Handy–Bessis bounds for the potential −0.5/r + 0.1r⁶ (five dimensions, ℓ = 1)

A particle in five dimensions has H = ½p² + V(r), with V = −0.5/r + 0.1r⁶ and ħ = m = 1. Its angular momentum is ℓ = 1. Bound the lowest level of this sector, E₀.

Bounds, including derived ones, are rounded outwards (lower ones down, upper ones up). Widths and widening factors come from the printed numbers.

The reduced radial function u obeys −0.5u″ + Uu = Eu, with U = 3r⁻² − 0.5r⁻¹ + 0.1r⁶, and vanishes at the origin like r³. The lowest state has no node, so μₜ = ∫rᵗ Gu dr, with G = r³, are the moments of a positive measure. For a test function Gh, (H − E)Gh = GR with
  R = −0.5h″ − 3r⁻¹h′ + (0.1r⁶ − 0.5r⁻¹ − E)h.
At E = E₀, ∫GRu dr = 0. Taking h = rᵗ gives
  0.1μₜ₊₆ − Eμₜ − 0.5μₜ₋₁ − 0.5t(t + 5)μₜ₋₂ = 0
With μ₀ = 1, in terms of E, μ₁, μ₋₁, μ₂ and μ₃,
  μ₆ = 10E + 5μ₋₁
  μ₇ = 5 + 10Eμ₁ + 30μ₋₁
  μ₈ = 70 + 5μ₁ + 10Eμ₂
  μ₉ = 120μ₁ + 5μ₂ + 10Eμ₃

Their Hankel matrix must be positive, also when weighted by r⁻¹. For instance,
  μ₄μ₆ − μ₅² = 10Eμ₄ + 5μ₄μ₋₁ − μ₅² ≥ 0
  μ₅μ₇ − μ₆² = −100E² + 5μ₅ − 100Eμ₋₁ + 10Eμ₁μ₅ + 30μ₅μ₋₁ − 25μ₋₁² ≥ 0
Where that fails, some h has R > 0, which the integral above forbids at E₀. At E = 3,
  h = r² − 4.6r + 5.45
  h′ = 2r − 4.6
  h″ = 2
  R = 0.1r⁸ − 0.46r⁷ + 0.545r⁶ − 3r² + 13.3r − 21.05 + 11.075r⁻¹
R is positive for r > 0, with minimum 0.23 at r ≈ 1.22. As h > 0 too, the local energy E + R/h exceeds E, and E₀ > 3 (Barta).
At E = 4.6,
  h = r⁴ − 6.2r³ + 11r² − 0.6r − 9.28
  h′ = 4r³ − 18.6r² + 22r − 0.6
  h″ = 12r² − 37.2r + 22
  R = 0.1r¹⁰ − 0.62r⁹ + 1.1r⁸ − 0.06r⁷ − 0.928r⁶ − 4.6r⁴ + 28.02r³ − 65.5r² + 71.66r − 34.012 + 6.44r⁻¹
R is positive for r > 0, with minimum 0.043 at r ≈ 1.66. Here h changes sign at r ≈ 2.10. Kept only where h < 0, so that hR < 0, the test function is a trial state of energy below E, so E₀ < 4.6.
The table has the best bounds found as more moments are used, each with an exactly checked h. Diagonalization guides the search for E. The interval's width is relative to the first excitation energy in this sector, E₁ − E₀ ≈ 4.89.

moments up to | matrix size | E₀ | width | seconds
r⁶ | 4 | none | — | 0.02
r⁸ | 5 | ≥ 3.4 | — | 0.03
r¹⁰ | 6 | [3.56, 4.47] | 0.19 | 0.04
r¹² | 7 | [4.019, 4.21] | 0.039 | 0.05
r¹⁴ | 8 | [4.032, 4.069] | 0.0076 | 0.06
r¹⁶ | 9 | [4.0596, 4.068] | 0.0017 | 0.07
r²⁰ | 11 | [4.06109, 4.06149] | 8.2×10⁻⁵ | 0.1
r²⁴ | 13 | [4.061170, 4.061187] | 3.5×10⁻⁶ | 0.2
r²⁸ | 15 | [4.06117565, 4.06117642] | 1.6×10⁻⁷ | 0.2

With moments up to r¹²: leaving out the matrix weighted by r⁻¹ widens the interval to [2.7, 7.1], by a factor of 23. Any positive factor may multiply both the measure and the test function, which changes the recursion. With moments up to r¹², and factors scaled to the diagonalized state's size:

factor | E₀ | width
exp(−r) | [3.97, 4.18] | 0.043
exp(−3r) | [3.97, 4.27] | 0.061
exp(−7r) | [3.79, 5.0] | 0.25
exp(−0.4r²) | [4.00, 4.084] | 0.017
exp(−r²) | [4.051, 4.108] | 0.012
exp(−2r²) | [4.040, 4.33] | 0.059

With the factor exp(−r²),
  R = −0.5h″ + (2r − 3r⁻¹)h′ + (0.1r⁶ − 2r² + 7 − 0.5r⁻¹ − E)h
  0.1μₜ₊₆ − 2μₜ₊₂ + [(2t + 7) − E]μₜ − 0.5μₜ₋₁ − 0.5t(t + 5)μₜ₋₂ = 0
At E = 4.05,
  h = r⁶ − 7r⁵ + 18.6r⁴ − 25.9r³ + 21.84r² − 9r + 6.18
  h′ = 6r⁵ − 35r⁴ + 74.4r³ − 77.7r² + 43.68r − 9
  h″ = 30r⁴ − 140r³ + 223.2r² − 155.4r + 43.68
  R = 0.1r¹² − 0.7r¹¹ + 1.86r¹⁰ − 2.59r⁹ + 0.184r⁸ + 13.1r⁷ − 21.632r⁶ − 39.35r⁵ + 130.49r⁴ − 48.105r³ − 182.422r² + 255.33r − 130.149 + 23.91r⁻¹
R is positive for r > 0, with minimum 0.0019 at r ≈ 1.13. Also h > 0, so E₀ > 4.05.
At E = 4.14,
  h = r⁴ − 3r³ + 2.8r² − 2.1r − 2.2
  h′ = 4r³ − 9r² + 5.6r − 2.1
  h″ = 12r² − 18r + 5.6
  R = 0.1r¹⁰ − 0.3r⁹ + 0.28r⁸ − 0.21r⁷ − 2.22r⁶ + 6r⁵ + 5.26r⁴ − 22.88r³ + 7.108r² + 24.394r − 24.842 + 7.4r⁻¹
R is positive for r > 0, with minimum 0.026 at r ≈ 1.18. Here h changes sign at r ≈ 2.36, so E₀ < 4.14.

moments up to | E₀ with this factor | width | seconds
r⁶ | none | — | 0.02
r⁸ | [3.61, 4.8] | 0.24 | 0.03
r¹⁰ | [3.87, 4.12] | 0.051 | 0.03
r¹² | [4.051, 4.108] | 0.012 | 0.03
r¹⁴ | [4.055, 4.0655] | 0.0021 | 0.04
r¹⁶ | [4.0597, 4.0619] | 4.5×10⁻⁴ | 0.04
r²⁰ | [4.06111, 4.061193] | 1.7×10⁻⁵ | 0.07
r²⁴ | [4.0611752, 4.0611781] | 5.9×10⁻⁷ | 0.1
r²⁸ | [4.06117604, 4.06117615] | 2.2×10⁻⁸ | 0.2

Let E* be the lowest level for ℓ = 2. With test functions r⁴ exp(−r²) h,
  R = −0.5h″ + (2r − 4r⁻¹)h′ + (0.1r⁶ − 2r² + 9 − 0.5r⁻¹ − E)h
  0.1μₜ₊₆ − 2μₜ₊₂ + [(2t + 9) − E]μₜ − 0.5μₜ₋₁ − 0.5t(t + 7)μₜ₋₂ = 0
  μ₆ = −90 + 10E + 5μ₋₁ + 20μ₂
  μ₇ = 5 − 110μ₁ + 10Eμ₁ + 40μ₋₁ + 20μ₃
  μ₈ = 90 + 5μ₁ − 130μ₂ + 10Eμ₂ + 20μ₄
At E = 5.7,
  h = r⁴ − 7r³ + 16r² − 14r + 8
  h′ = 4r³ − 21r² + 32r − 14
  h″ = 12r² − 42r + 32
  R = 0.1r¹⁰ − 0.7r⁹ + 1.6r⁸ − 1.4r⁷ − 1.2r⁶ + 14r⁵ − 20.7r⁴ − 37.6r³ + 82.3r² + 22.8r − 110.6 + 52r⁻¹
R is positive for r > 0, with minimum 0.057 at r ≈ 1.65. Also h > 0, so E* > 5.7.
At E = 6.14,
  h = r⁴ − 4r² − r − 7
  h′ = 4r³ − 8r − 1
  h″ = 12r² − 8
  R = 0.1r¹⁰ − 0.4r⁸ − 0.1r⁷ − 2.7r⁶ + 18.86r⁴ + 1.5r³ − 35.44r² − 2.86r + 16.48 + 7.5r⁻¹
R is positive for r > 0, with minimum 0.25 at r ≈ 1.28. Here h changes sign at r ≈ 2.38, so E* < 6.14.
Moments up to r²⁸ put E* in [5.95578134, 5.95578144], and E* − E₀ in [1.89460519, 1.89460540].